The order of levels in a quartic potential with a 1/r⁴ core in three dimensions

(a) A particle in three dimensions has H = −∇² + V with V = r⁴/2 + 1/(4r⁴) (ħ²/2m = 1). Let E(n, ℓ) be the level with n radial nodes and angular momentum ℓ ≥ 0. Place E(1, 2) among the nodeless levels E(0, ℓ).
(b) As in (a), with V = 9r⁴ + 1/(4r⁴).

Bounds are rounded outwards (lower ones down, upper ones up). Percentages come from the rounded numbers as printed.

(a) Sector ℓ = 2. Writing ψ = r²Yf(r), with Y a spherical harmonic, makes f a radial function in 7 dimensions, with ∇²f = f″ + 6f′/r and weight r⁶. The isotonic potential V₀ = 4r² + 11/(4r²) has levels eₙ = 2(4n + 8). Since
  r⁴(V − V₀ + 87/10) = r⁸/2 − 4r⁶ + 87r⁴/10 − 11r²/4 + 1/4 = (1/2)(r⁴ − 4r² + 7/10)² + r²/20 + 1/200 ≥ 0
min–max gives E(1, 2) ≥ 24 − 87/10 = 153/10.

Take φ = √r·e^(−r²) and the orthogonal χ = (r² − 2)φ. Matrix elements are taken as (g, Hh) = ∫(g′h′ + Vgh). Averaging over the normalized φ², ⟨rⁿ⁺²⟩/⟨rⁿ⟩ = (n + 8)/4, so ⟨1/r⁴⟩ = 2/3, ⟨1/r²⟩ = 2/3, ⟨r²⟩ = 2, ⟨r⁴⟩ = 5, ⟨r⁶⟩ = 15 and ⟨r⁸⟩ = 105/2. Then
  (φ, Hφ) = ⟨r⁴/2 + 4r² − 2 + 1/(4r²) + 1/(4r⁴)⟩ = 5/2 + 8 − 2 + 1/6 + 1/6 = 53/6
  (φ, Hχ) = ⟨r⁶/2 + 3r⁴ − 14r² + 21/4 − 1/(4r²) − 1/(2r⁴)⟩ = 15/2 + 15 − 28 + 21/4 − 1/6 − 1/3 = −3/4
  (χ, Hχ) = ⟨r⁸/2 + 2r⁶ − 24r⁴ + 185r²/4 − 51/4 + 1/r⁴⟩ = 105/4 + 30 − 120 + 185/2 − 51/4 + 2/3 = 50/3
  ‖χ‖² = ⟨r⁴ − 4r² + 4⟩ = 5 − 8 + 4 = 1
The Ritz values solve (E − 53/6)(E − 50/3) = 9/16, so E(0, 2) ≤ 51/4 − √((47/12)² + 9/16) = 51/4 − √2290/12 < 8.77 and E(1, 2) ≤ 51/4 + √((47/12)² + 9/16) = 51/4 + √2290/12 < 16.74.

Sector ℓ = 3, where ψ = r³f(r) times a harmonic and the weight is r⁸. Take f = φ = r e^(−r²), so that f′/φ = 1/r − 2r. Averaging over the normalized φ², ⟨rⁿ⁺²⟩/⟨rⁿ⟩ = (n + 11)/4, so ⟨1/r⁴⟩ = 16/63, ⟨1/r²⟩ = 4/9, ⟨r²⟩ = 11/4 and ⟨r⁴⟩ = 143/16. Then
  kinetic = ⟨4r² − 4 + 1/r²⟩ = 11 − 4 + 4/9 = 67/9
  potential = ⟨r⁴/2 + 1/(4r⁴)⟩ = 143/32 + 4/63 = 9137/2016
and E(0, 3) ≤ 67/9 + 9137/2016 = 24145/2016 < 11.98.

Sector ℓ = 5, where ψ = r⁵f(r) times a harmonic and the weight is r¹². Here H ≥ inf U with U = V + div W − W² and div W = W′ + 12W/r. For W = 2r,
  div W = 26 and W² = 4r²
  U = r⁴/2 − 4r² + 26 + 1/(4r⁴)
  r⁴(U − 18) = r⁸/2 − 4r⁶ + 8r⁴ + 1/4 = (1/2)r⁴(r² − 4)² + 1/4 ≥ 0
so E(0, 5) ≥ 18.

So E(0, 3) < E(1, 2) < E(0, 5), with 15.30 ≤ E(1, 2) ≤ 16.74, a width of 18% of its numerical height above E(0, 2). These bounds don't place E(0, 4). Numerically (uncertified), E(1, 2) ≈ 16.671, E(0, 2) ≈ 8.748, E(0, 3) ≈ 11.921, E(0, 4) ≈ 15.368 and E(0, 5) ≈ 19.037.

(b) Sector ℓ = 2. Writing ψ = r²Yf(r), with Y a spherical harmonic, makes f a radial function in 7 dimensions, with ∇²f = f″ + 6f′/r and weight r⁶. Let ξ = P exp(−∫W dr) have one node. States that vanish at ξ's node form a subspace of codimension one, on which Barta's argument works on each side, so E(1, 2) ≥ inf U with U = Hξ/ξ = V + div W − W² + (2WP′ − ∇²P)/P and div W = W′ + 6W/r. W is chosen to cancel the pole, and primes mean d/dr. Take P = r² − 5/6 and W = 5r − 2/(3r). Then
  2WP′ − ∇²P = 20r² − 50/3 = 20(r² − 5/6)
  V + div W − W² = 9r⁴ − 25r² + 125/3 − 34/(9r²) + 1/(4r⁴)
  U = 9r⁴ − 25r² + 185/3 − 34/(9r²) + 1/(4r⁴)
  r⁴(U − 208/5) = 9r⁸ − 25r⁶ + 301r⁴/15 − 34r²/9 + 1/4 = 9(r⁴ − 25r²/18 + 3/20)² + (1/180)(r² − 5/2)² + 23/1800 ≥ 0
so E(1, 2) ≥ 208/5 = 41.6.

Take φ = r e^(−11r²/4) and the orthogonal χ = (r² − 9/11)φ. Averaging over the normalized φ², ⟨rⁿ⁺²⟩/⟨rⁿ⟩ = (n + 9)/11, so ⟨1/r⁴⟩ = 121/35, ⟨1/r²⟩ = 11/7, ⟨r²⟩ = 9/11, ⟨r⁴⟩ = 9/11, ⟨r⁶⟩ = 117/121 and ⟨r⁸⟩ = 1755/1331. Then
  (φ, Hφ) = ⟨9r⁴ + 121r²/4 − 11 + 1/r² + 1/(4r⁴)⟩ = 81/11 + 99/4 − 11 + 11/7 + 121/140 = 18133/770
  (φ, Hχ) = ⟨9r⁶ + 1007r⁴/44 − 187r²/4 + 12 − 25/(44r²) − 9/(44r⁴)⟩ = 1053/121 + 9063/484 − 153/4 + 12 − 25/28 − 99/140 = −511/1210
  (χ, Hχ) = ⟨9r⁸ + 683r⁶/44 − 18507r⁴/242 + 261r²/4 − 529/44 + 63/(242r²) + 81/(484r⁴)⟩ = 15795/1331 + 79911/5324 − 166563/2662 + 2349/44 − 529/44 + 9/22 + 81/140 = 310129/46585
  ‖χ‖² = ⟨r⁴ − 18r²/11 + 81/121⟩ = 9/11 − 162/121 + 81/121 = 18/121
The Ritz values solve (E − 18133/770)(E − 310129/6930) = 261121/217800, so E(0, 2) ≤ 33809/990 − √((36733/3465)² + 261121/217800) < 23.50 and E(1, 2) ≤ 33809/990 + √((36733/3465)² + 261121/217800) < 44.81.

Sector ℓ = 4, where ψ = r⁴f(r) times a harmonic and the weight is r¹⁰. Take f = φ = r e^(−3r²), so that f′/φ = 1/r − 6r. Averaging over the normalized φ², ⟨rⁿ⁺²⟩/⟨rⁿ⟩ = (n + 13)/12, so ⟨1/r⁴⟩ = 16/11, ⟨1/r²⟩ = 12/11, ⟨r²⟩ = 13/12 and ⟨r⁴⟩ = 65/48. Then
  kinetic = ⟨36r² − 12 + 1/r²⟩ = 39 − 12 + 12/11 = 309/11
  potential = ⟨9r⁴ + 1/(4r⁴)⟩ = 195/16 + 4/11 = 2209/176
and E(0, 4) ≤ 309/11 + 2209/176 = 7153/176 < 40.65.

Sector ℓ = 5, where ψ = r⁵f(r) times a harmonic and the weight is r¹². Here H ≥ inf U with U = V + div W − W² and div W = W′ + 12W/r. For W = 5r,
  div W = 65 and W² = 25r²
  U = 9r⁴ − 25r² + 65 + 1/(4r⁴)
  r⁴(U − 238/5) = 9r⁸ − 25r⁶ + 87r⁴/5 + 1/4 = 9r⁴(r² − 25/18)² + 7r⁴/180 + 1/4 ≥ 0
so E(0, 5) ≥ 238/5 = 47.6.

So E(0, 4) < E(1, 2) < E(0, 5), with 41.60 ≤ E(1, 2) ≤ 44.81, a width of 15% of its numerical height above E(0, 2). Numerically (uncertified), E(1, 2) ≈ 44.675, E(0, 2) ≈ 23.462, E(0, 4) ≈ 40.481 and E(0, 5) ≈ 50.037.